Excited levels of a Cornell potential with a Gaussian contact term for bottomonium, bounded by tangent power laws

In the continuum in three dimensions, H = −0.2∇² + V(r), in GeV and GeV⁻¹, for two quarks of mass 5, with V(r) = −0.5/r + 0.18r − 0.6e^(−r²). A level (n,ℓ) has n radial nodes and angular momentum ℓ. Bound (0,5), (1,4), (2,2), (3,1), (4,0), (1,5), (0,8), (8,1) and (0,20), with errors relative to each level's kinetic energy.

Bounds are rounded outwards (lower ones down, upper ones up). Errors and gaps come from the printed numbers.

Here V′ = 0.5/r² + 0.18 + 1.2r e^(−r²) is positive, and V″ = (1.2 − 2.4r²)e^(−r²) − 1/r³. If V is a convex function of h(r), each tangent c + a h lies below V and bounds every level from below, by min–max. Concavity gives upper bounds. Any contact radius t is valid. The tables round the best t, and give the tangent's a and c, the level in the potential a h, and the bound that results. Errors are measured from the middle of the node count's intervals, in the last table.

For h = −1/r, rV″ + 2V′ = 0.36 − 1.2r(2r² − 3)e^(−r²) is positive, so V is convex in h. Then a = 0.5 + 0.18t² + 1.2t³e^(−t²) and c = 0.36t + 0.6(2t² − 1)e^(−t²). The Coulomb levels give E ≥ c − 1.25a²/N², with N = n + ℓ + 1. This is best where t³V′ = 0.5t + 0.18t³ + 1.2t⁴e^(−t²) equals 0.4N².
level | N | t | a | c | level of a h | lower | error
(0,5) | 6 | 4.1 | 3.5258 | 1.4760 | −0.4316 | 1.044 | 10%
(1,4) | 6 | 4.1 | 3.5258 | 1.4760 | −0.4316 | 1.044 | 28%
(2,2) | 5 | 3.6 | 2.833 | 1.2960 | −0.4013 | 0.894 | 44%
(3,1) | 5 | 3.6 | 2.833 | 1.2960 | −0.4013 | 0.894 | 56%
(4,0) | 5 | 3.6 | 2.833 | 1.2960 | −0.4013 | 0.894 | 66%
(1,5) | 7 | 4.6 | 4.3088 | 1.6560 | −0.4736 | 1.182 | 26%
(0,8) | 9 | 5.5 | 5.945 | 1.9800 | −0.5454 | 1.434 | 7.5%
(8,1) | 10 | 5.9 | 6.766 | 2.1240 | −0.5722 | 1.551 | 78%
(0,20) | 21 | 9.8 | 17.787 | 3.5280 | −0.8968 | 2.631 | 3.4%

For h = r², rV″ − V′ = −1.5/r² − 0.18 − 2.4r³e^(−r²) is negative, so V is concave in h. Then a = 0.25/t³ + 0.09/t + 0.6e^(−t²) and c = 0.03(3t² − 25)/t − 0.6(1 + t²)e^(−t²). The oscillator gives E ≤ c + M√(0.2a), with M = 4n + 2ℓ + 3. This is best where t³V′ = 0.5t + 0.18t³ + 1.2t⁴e^(−t²) equals 0.1M².
level | M | t | a | c | level of a h | upper | error
(0,5) | 13 | 4.3 | 0.024075 | 0.2126 | 0.9021 | 1.115 | 5.5%
(1,4) | 15 | 4.8 | 0.021011 | 0.2757 | 0.9724 | 1.249 | 14%
(2,2) | 15 | 4.8 | 0.021011 | 0.2757 | 0.9724 | 1.249 | 27%
(3,1) | 17 | 5.3 | 0.0186604 | 0.33549 | 1.03854 | 1.375 | 34%
(4,0) | 19 | 5.7 | 0.017139 | 0.3814 | 1.1124 | 1.494 | 39%
(1,5) | 17 | 5.3 | 0.0186604 | 0.33549 | 1.03854 | 1.375 | 12%
(0,8) | 19 | 5.7 | 0.017139 | 0.3814 | 1.1124 | 1.494 | 3.4%
(8,1) | 37 | 9 | 0.010343 | 0.7267 | 1.6828 | 2.410 | 27%
(0,20) | 43 | 10 | 0.0092500 | 0.8250 | 1.8495 | 2.675 | 1.4%

For h = r, V″ = (1.2 − 2.4r²)e^(−r²) − 1/r³ is negative, so V is concave in h. Then a = 0.5/t² + 0.18 + 1.2t e^(−t²) and c = −1/t − 0.6(1 + 2t²)e^(−t²). By scaling, E ≤ c + 0.2ε(5a)^(2/3), where ε is a node-count bound for −∇² + r.
level | ε | t | a | c | level of a h | upper | error
(0,5) | 6.4931 | 4.3 | 0.207042 | −0.23256 | 1.32893 | 1.0964 | 1.3%
(1,4) | 6.9993 | 4.6 | 0.20363 | −0.2174 | 1.4167 | 1.200 | 4.0%
(2,2) | 6.8689 | 4.5 | 0.20469 | −0.2222 | 1.3952 | 1.173 | 12%
(3,1) | 7.4057 | 4.9 | 0.20082 | −0.2041 | 1.4852 | 1.282 | 17%
(4,0) | 7.9442 | 5.3 | 0.19780 | −0.1887 | 1.5772 | 1.389 | 21%
(1,5) | 7.637 | 5.1 | 0.19922 | −0.1961 | 1.5234 | 1.328 | 2.8%
(0,8) | 8.3982 | 5.6 | 0.195944 | −0.17857 | 1.65685 | 1.4783 | 0.53%
(8,1) | 12.4 | 8.5 | 0.18692 | −0.1176 | 2.3707 | 2.254 | 8.3%
(0,20) | 14.553 | 10 | 0.1850000 | −0.100000 | 2.763187 | 2.66319 | 0.094%

A validated node count gives the true levels. They are shown with the gap between the best bounds above, the uncertified kinetic energy and mean radius, and the local power 1 + rV″/V′ there:
level | E between | envelope gap | ⟨T⟩ | ⟨r⟩ | power
(0,5) | 1.09039 and 1.09040 | 12% | 0.446 | 4.26 | 0.73
(1,4) | 1.1807 and 1.1808 | 32% | 0.482 | 4.59 | 0.77
(2,2) | 1.1143 and 1.1144 | 55% | 0.503 | 4.39 | 0.75
(3,1) | 1.1930 and 1.1931 | 73% | 0.532 | 4.76 | 0.78
(4,0) | 1.2700 and 1.2701 | 87% | 0.567 | 5.09 | 0.81
(1,5) | 1.3138 and 1.3139 | 28% | 0.514 | 5.07 | 0.80
(0,8) | 1.47536 and 1.47537 | 8.0% | 0.553 | 5.63 | 0.84
(8,1) | 2.1861 and 2.1862 | 86% | 0.815 | 8.32 | 0.92
(0,20) | 2.662321 and 2.662322 | 3.5% | 0.921 | 9.95 | 0.95

Of the eight steps between these levels in order of energy, the envelopes prove (1,5) < (0,8), (0,8) < (8,1) and (8,1) < (0,20). Convexity in −1/r itself (Baumgartner–Grosse–Martin) puts (1,4) above (0,5), (3,1) above (2,2) and (4,0) above (3,1), in fact by 0.090, 0.079 and 0.077. Concavity in r² puts (2,2) below (1,4), in fact by 0.066.